Barta and Temple with polynomials for a quadratic-plus-quartic potential in a ball

A particle in the unit ball, with ψ = 0 on the boundary, has H = −∇² + V with V = 2r² − 30r⁴ (ħ²/2m = 1). E₀ is its lowest energy with angular momentum ℓ = 1. Enclose E₀.

Bounds are rounded outwards (lower ones down, upper ones up), the second level without V is rounded down, and energy variances are rounded up. Gaps and percentages come from the rounded numbers as printed.

Writing ψ = rYf(r), with Y a spherical harmonic, makes f a radial function in 5 dimensions, with ∇²f = f″ + 4f′/r and weight r⁴.

If f > 0 inside, Barta's inequality gives E₀ ≥ inf U, where U = Hf/f.

For f = (1 − r²)(1 − 2r²/5) = 1 − 7r²/5 + 2r⁴/5, Hf = 14 − 46r²/5 − 164r⁴/5 + 214r⁶/5 − 12r⁸, and
  (1 − r)(1 + r)(5 − 2r²)(U − 14) = 52r² − 192r⁴ + 214r⁶ − 60r⁸ = r²(r² − 2/3)²(70 − 60r²) + 64r²(r² − 9/16)² + 23r²/36 ≥ 0
so E₀ ≥ 14.

Without V the second level of this sector is j² > 59, with j the second zero of the Bessel function of order 3/2. As
  V + 28 = 28 + 2r² − 30r⁴ = (1 − r²)(28 + 30r²) ≥ 0
H's second level is E₁ ≥ 59 − 28 = 31 = ρ. If E₁ ≥ ρ, then (H − E₀)(H − ρ) ≥ 0, so a state of mean energy η < ρ and variance σ² gives Temple's bounds η − σ²/(ρ − η) ≤ E₀ ≤ η.

For f = 1 − 3r²/2 + r⁴/2, (H − 15)f = 21r²/2 − 81r⁴/2 + 46r⁶ − 15r⁸. Averaging over the normalized measure, ⟨rⁿ⟩ = 5/(n + 5). Then
  ‖f‖² = ⟨1 − 3r² + 13r⁴/4 − 3r⁶/2 + r⁸/4⟩ = 1 − 15/7 + 65/36 − 15/22 + 5/52 = 694/9009
  (f, (H − 15)f) = ⟨21r²/2 − 225r⁴/4 + 112r⁶ − 417r⁸/4 + 91r¹⁰/2 − 15r¹²/2⟩ = 15/2 − 125/4 + 560/11 − 2085/52 + 91/6 − 75/34 = 173/7293
  ‖(H − 15)f‖² = ⟨441r⁴/4 − 1701r⁶/2 + 10425r⁸/4 − 4041r¹⁰ + 3331r¹² − 1380r¹⁴ + 225r¹⁶⟩ = 245/4 − 8505/22 + 52125/52 − 1347 + 16655/17 − 6900/19 + 375/7 = 58959/323323
so η = 15 + (173/7293)/(694/9009) = 180603/11798 and σ² = (58959/323323)/(694/9009) − (3633/11798)² < 2.28. Thus E₀ ≥ 180603/11798 − 2.28/(31 − 180603/11798) > 15.162.

So 15.162 ≤ E₀ ≤ 15.308, a gap of 0.71% of the kinetic energy (20.6). Numerically (uncertified) E₀ ≈ 15.2952. On the same scale the lower bounds 14.000 and 15.162 miss it by 6.3% and 0.65%, and the upper by 0.062%.